Barta and Temple with polynomials for a quadratic-plus-quartic potential in a disc

(a) A particle in the unit disc, with ψ = 0 on the boundary, has H = −∇² + V with V = 4r² + 12r⁴ (ħ²/2m = 1). E₀ is its lowest energy. Enclose E₀.
(b) As in (a), with V = 8r² + 12r⁴.

Bounds are rounded outwards (lower ones down, upper ones up), the second level without V is rounded down, and energy variances are rounded up. Gaps and percentages come from the rounded numbers as printed.

(a) The ground state has no node, so work among radial states. Here ∇²ψ = ψ″ + ψ′/r, with weight r.

If ψ > 0 inside, Barta's inequality gives E₀ ≥ inf U, where U = Hψ/ψ.

For ψ = (1 − r²)(1 − r²/3) = 1 − 4r²/3 + r⁴/3, Hψ = 16/3 − 4r²/3 + 20r⁴/3 − 44r⁶/3 + 4r⁸, and
  (3 − r²)(U − 16/3) = 52r²/3 + 32r⁴ − 12r⁶ = r⁴(32 − 12r²) + 52r²/3 ≥ 0
so E₀ ≥ 16/3 > 5.333.

Without V the second level of this sector is j² > 30, with j the second zero of the Bessel function of order 0. As
  V = 4r² + 12r⁴ ≥ 0
H's second level is E₁ ≥ 30 = ρ. If E₁ ≥ ρ, then (H − E₀)(H − ρ) ≥ 0, so a state of mean energy η < ρ and variance σ² gives Temple's bounds η − σ²/(ρ − η) ≤ E₀ ≤ η.

For ψ = 1 − 3r²/2 + r⁴/2, (H − 8)ψ = −2 + 8r² + 2r⁴ − 16r⁶ + 6r⁸. Averaging over the normalized measure, ⟨rⁿ⟩ = 2/(n + 2). Then
  ‖ψ‖² = ⟨1 − 3r² + 13r⁴/4 − 3r⁶/2 + r⁸/4⟩ = 1 − 3/2 + 13/12 − 3/8 + 1/20 = 31/120
  (ψ, (H − 8)ψ) = ⟨−2 + 11r² − 11r⁴ − 15r⁶ + 31r⁸ − 17r¹⁰ + 3r¹²⟩ = −2 + 11/2 − 11/3 − 15/4 + 31/5 − 17/6 + 3/7 = −17/140
  ‖(H − 8)ψ‖² = ⟨4 − 32r² + 56r⁴ + 96r⁶ − 276r⁸ + 32r¹⁰ + 280r¹² − 192r¹⁴ + 36r¹⁶⟩ = 4 − 16 + 56/3 + 24 − 276/5 + 16/3 + 40 − 24 + 4 = 4/5
so η = 8 + (−17/140)/(31/120) = 1634/217 and σ² = (4/5)/(31/120) − (102/217)² < 2.88. Thus E₀ ≥ 1634/217 − 2.88/(30 − 1634/217) > 7.401.

So 7.401 ≤ E₀ ≤ 7.530, a gap of 2.2% of the kinetic energy (5.91). Numerically (uncertified) E₀ ≈ 7.4649. On the same scale the lower bounds 5.333 and 7.401 miss it by 36% and 1.1%, and the upper by 1.1%.

(b) For ψ = (1 − r²)(1 − r²/3) = 1 − 4r²/3 + r⁴/3, Hψ = 16/3 + 8r²/3 + 4r⁴/3 − 40r⁶/3 + 4r⁸, and
  (3 − r²)(U − 16/3) = 88r²/3 + 28r⁴ − 12r⁶ = r⁴(28 − 12r²) + 88r²/3 ≥ 0
so E₀ ≥ 16/3 > 5.33333.

For ψ = (1 − r²)(1 − 103r²/100 + 47r⁴/100) = 1 − 203r²/100 + 3r⁴/2 − 47r⁶/100, Hψ = 203/25 − 16r² + 317r⁴/25 − 309r⁶/25 + 356r⁸/25 − 141r¹⁰/25, and
  (1 − r)(1 + r)(100 − 103r² + 47r⁴)(U − 203/25) = 1209r²/25 + 50r⁴ − 21359r⁶/25 + 1424r⁸ − 564r¹⁰ = r²(r² − 1/2)²[r²(860 − 564r²) + 79239/700] + (23409/700)r²(r² − 79/102)² ≥ 0
so E₀ ≥ 203/25 = 8.12.

As
  V = 8r² + 12r⁴ ≥ 0
H's second level is E₁ ≥ 30 = ρ.

For ψ = 1 − 2r² + 7r⁴/5 − 2r⁶/5, (H − 8)ψ = 8r²/5 − 4r⁴/5 − 48r⁶/5 + 68r⁸/5 − 24r¹⁰/5. Averaging over the normalized measure, ⟨rⁿ⟩ = 2/(n + 2). Then
  ‖ψ‖² = ⟨1 − 4r² + 34r⁴/5 − 32r⁶/5 + 89r⁸/25 − 28r¹⁰/25 + 4r¹²/25⟩ = 1 − 2 + 34/15 − 8/5 + 89/125 − 14/75 + 4/175 = 188/875
  (ψ, (H − 8)ψ) = ⟨8r²/5 − 4r⁴ − 144r⁶/25 + 776r⁸/25 − 1128r¹⁰/25 + 812r¹²/25 − 304r¹⁴/25 + 48r¹⁶/25⟩ = 4/5 − 4/3 − 36/25 + 776/125 − 188/25 + 116/25 − 38/25 + 16/75 = 6/125
  ‖(H − 8)ψ‖² = ⟨64r⁴/25 − 64r⁶/25 − 752r⁸/25 + 1472r¹⁰/25 + 1376r¹²/25 − 6336r¹⁴/25 + 6928r¹⁶/25 − 3264r¹⁸/25 + 576r²⁰/25⟩ = 64/75 − 16/25 − 752/125 + 736/75 + 1376/175 − 792/25 + 6928/225 − 1632/125 + 576/275 = 2008/86625
so η = 8 + (6/125)/(188/875) = 773/94 and σ² = (2008/86625)/(188/875) − (21/94)² < 0.058. Thus E₀ ≥ 773/94 − 0.058/(30 − 773/94) > 8.22074.

So 8.22074 ≤ E₀ ≤ 8.22341, a gap of 0.044% of the kinetic energy (6.01). Numerically (uncertified) E₀ ≈ 8.222681. On the same scale the lower bounds 5.33333, 8.12000 and 8.22074 miss it by 48%, 1.7% and 0.032%, and the upper by 0.012%.